Three-photon Rabi model: can a converged truncation be trusted?

A doublet (σz = ±1, σ₊ = σ₋† = |↑⟩⟨↓|) couples to an untruncated oscillator a. In units of a's quantum,
H = a†a + 1.5σz + 0.03(a³ + a†³)(σ₊ + σ₋).
Among the states that H connects to |1,↓⟩ (one quantum), the lowest level seems to settle when a few are kept. Is that plateau the sector's ground energy?

Bounds are rounded outwards (lower ones down, upper ones up).

a³σ₊ annihilates |1,↓⟩, and a†³σ₊ and a†³σ₋ alternately generate |1,↓⟩, |4,↑⟩, |7,↓⟩, |10,↑⟩, |13,↓⟩, …. In this chain d(n) = ⟨n|H|n⟩ and β(n) = ⟨n−1|H|n⟩², counting sites from 0.
|6j+1,↓⟩: d(2j) = (6j+1) − 1.5 = 6j − 0.5, β(2j) = 0.0009(6j+1)(6j)(6j−1).
|6j+4,↑⟩: d(2j+1) = (6j+4) + 1.5 = 6j + 5.5, β(2j+1) = 0.0009(6j+4)(6j+3)(6j+2).
Thus d = −0.5, 5.5, 5.5, 11.5, 11.5, 17.5, 17.5, 23.5, … and β = 0, 0.0216, 0.189, 0.648, 1.5444, 3.024, 5.2326, 8.316, ….

Cut after sites 1, 2, 3, 4, 6 and 8, the chain gives the upper bounds −0.50359784, −0.50361679, −0.50361696, −0.50361697, −0.50361697 and −0.50361697.

Further along, a flat wave of alternating sign has about this energy:
n | (d(n) + d(n+1))/2 | β(n+1) | β(n+2) | mean d minus both √β
2 | 8.5 | 0.648 | 1.5444 | 6.45
4 | 14.5 | 3.024 | 5.2326 | 10.5
10 | 32.5 | 32.3136 | 41.958 | 20.3
20 | 62.5 | 224.9856 | 258.687 | 31.4
40 | 122.5 | 1674.6696 | 1800.225 | 39.1
100 | 302.5 | 25036.0416 | 25787.079 | −16.3
200 | 602.5 | 197330.0616 | 200289.969 | −289
400 | 1202.5 | 1566892.1016 | 1578643.749 | −1306
1000 | 3002.5 | 24372970.2216 | 24446089.089 | −6879

Far out, d grows as 6j and √β as √0.1944·j^(3/2). Put the amplitudes 1, −1, … on the 2 sites from n = 2j, which have one link between them. The energy is (Σd − 2Σ√β)/2:
j | Σd | Σ√β ≥ | energy ≤
20 | 245 | 40.92 | 81.6
100 | 1205 | 444.21 | 158.3
200 | 2405 | 1251.75 | −49.2
400 | 4805 | 3533.88 | −1131.3
2000 | 24005 | 39450.81 | −27448.3
Its leading term is (0 − 2·√0.1944/2)j^(3/2) ≈ −0.441j^(3/2), which tends to −∞. So H has no lower bound in this sector, and −0.50361697 is not a ground-state energy.

Longer cuts give −0.50361697 after site 90, −98.04 after site 150 and −664 after site 300.